Bounds on the magnetization curve of the spin-1 Heisenberg antiferromagnet on a 1/2-depleted face-centred cubic lattice, J = (1/2, 1, 1/4)

Spins 1 sit on an infinite face-centred cubic lattice with 1/2 of its sites removed. Its 3D cell has three sites (A1, A2, B), and B(−1,0,0) is B shifted by (−1,0,0) cells. Each cell's seven bonds form three symmetry classes:
class 1, J₁ = 1/2: A1–B, A1–B(−1,0,0), A2–B, A2–B(−1,0,0) (making one-dimensional strands)
class 2, J₂ = 1: A1–A2 (making dimers)
class 3, J₃ = 1/4: A1–A2(0,−1,0), A1–A2(0,−1,−1) (making chains)
H = Σ J Sᵢ·Sⱼ − h Σ Sᶻᵢ counts each bond once, with ħ = 1. Bound the ground-state energy per site e at every h ≥ 0, and the field h* at which all spins become polarized.

Decimal bounds and ranges are rounded outwards (lower ends down, upper ends up). Gaps and the trial energy's size come from the rounded bounds.

Let c₁, c₂, c₃ be the mean of ⟨S·S⟩ over each class, and m that of ⟨Sᶻ⟩, which by site letter is m = (2/3)m(A) + (1/3)m(B). Then e = (2/3)c₁ + (1/3)c₂ + (1/6)c₃ − hm. A piece with total spin T has Tᶻ ≤ T, so any rising line under its levels, plotted against T, is an operator inequality in Tᶻ. Averaged over the piece's symmetry copies, it holds for these means in any state. S₁, S₂, … are a piece's spins as listed, and a sum of spins shares its letter with its quantum number.

The bond A1–B has levels −2, −1, 1 at T = 0, 1, 2, so c₁ ≥ max[−2, m(A) + m(B) − 2, 2m(A) + 2m(B) − 3].
The bond A1–A2 likewise gives c₂ ≥ max[−2, 2m(A) − 2, 4m(A) − 3].
The bond A1–A2(0,−1,0) likewise gives c₃ ≥ max[−2, 2m(A) − 2, 4m(A) − 3].
(a) On the triangle {A1, A2, B}, T = S₁+S₂+S₃ gives S₁·S₂ + S₁·S₃ + S₂·S₃ = (1/2)T(T+1) − 3. Its lowest level for each T is −3, −2, 0, 3 at T = 0, 1, 2, 3, and Tᶻ averages to 2m(A) + m(B). So
  2c₁ + c₂ ≥ max[−3, 2m(A) + m(B) − 3, 4m(A) + 2m(B) − 4, 6m(A) + 3m(B) − 6].
(b) On the two-arm star {A1, A2(0,−1,0), A2(0,−1,−1)}, K = S₂+S₃ and T = S₁+K give S₁·K = (1/2)T(T+1) − (1/2)K(K+1) − 1. Its lowest level for each T is −2, −3, −1, 2 at T = 0, 1, 2, 3, and Tᶻ averages to 3m(A). So
  2c₃ ≥ max[−3, 6m(A) − 5, 9m(A) − 7].

Minimizing e under these, with c₁ ≤ 1, c₂ ≤ 1, c₃ ≤ 1, |m(A)| ≤ 1 and |m(B)| ≤ 1, gives a broken line:
h | optimal c₁, c₂, c₃ | optimal m(A), m(B) | e ≥
0 to 1 | −3/4, −3/2, −3/2 | 1/4, −1/2 | −5/4
1 to 2 | −1/4, −3/2, −3/2 | 1/4, 1/2 | −11/12 − (1/3)h
2 to 5/2 | 1/4, −3/2, −3/2 | 1/4, 1 | −7/12 − (1/2)h
5/2 to 4 | 1/2, −1, −1 | 1/2, 1 | −1/6 − (2/3)h
above 4 | 1, 1, 1 | 1, 1 | 7/6 − h
As e is concave in h, and its slope is at least −1, only the corners need proof, each by a positive combination of the inequalities:
  h = 0: e = (1/3)(2c₁ + c₂) + (1/6)c₃ ≥ −1 − 1/4 = −5/4
  h = 1: e = (1/3)(2c₁ + c₂ − 2m(A) − m(B)) + (1/6)c₃ ≥ −1 − 1/4 = −5/4
  h = 2: e = (1/3)(2c₁ + c₂ − 4m(A) − 2m(B)) + (1/6)c₃ ≥ −4/3 − 1/4 = −19/12
  h = 5/2: e = (1/6)(−m(B)) + (1/6)(c₃ − 2m(A)) + (1/3)(2c₁ + c₂ − 4m(A) − 2m(B)) ≥ −1/6 − 1/3 − 4/3 = −11/6
  h = 4: e = (1/3)(−m(B)) + (1/6)(c₃ − 4m(A)) + (1/3)(2c₁ + c₂ − 6m(A) − 3m(B)) ≥ −1/3 − 1/2 − 2 = −17/6

Trial states give upper bounds. In the cone state the spins have azimuth 0° at A1, 120° at A2, 240° at B, advancing by 0°, 300° and 0° per cell along the axes, and one polar angle θ. So e ≤ −(2/3) sin²θ + (7/6) cos²θ − h cos θ, which is least at cos θ = (3/11)h, up to 1.
State 1 has each class-2 bond at its lowest level with T = Tᶻ = 0, and the other spins up: c₁ = 0, c₂ = −2, c₃ = 0 and m = 1/3, so e ≤ −2/3 − (1/3)h.
State 2 has each class-2 bond at its lowest level with T = Tᶻ = 1, and the other spins up: c₁ = 1/2, c₂ = −1, c₃ = 1/4 and m = 2/3, so e ≤ 1/24 − (2/3)h.
State 3 has all spins up: c₁ = 1, c₂ = 1, c₃ = 1 and m = 1, so e ≤ 7/6 − h.

The pieces are added one at a time below. Gaps are relative to 0.666, the size of the trial energy at h = 0. The last column is what the inequalities allow once e is at most the trial energy, before that is rounded.
h | e ≥ from bonds | with (a) | with (b) | e ≤ | gap | m over its saturated value
0 | −2.334 | −1.334 | −1.250 | −0.666 (state 1) | 88% | ≤ 0.46
1 | −2.334 | −1.334 | −1.250 | −1.000 (state 1) | 38% | ≤ 0.56
2 | −2.334 | −1.667 | −1.584 | −1.333 (state 1) | 38% | 0.08 to 0.75
3 | −2.667 | −2.167 | −2.167 | −1.958 (state 2) | 31% | 0.37 to 0.88

Above h = 4 the lower bound equals the polarized state's energy, so h* ≤ 4. The cone is lower than that state up to h = 11/3. Small tilts εu, with u = 1, −1, 0 on A1, A2, B, do better. As Σ(uᵢ − uⱼ)² is 4, 4 and 8 by class, they change a cell's energy by ε²/2 times hΣSᵢuᵢ² − ΣJSᵢSⱼ(uᵢ − uⱼ)² = 2h − 8, which is negative for h < 4. So h* = 4 exactly.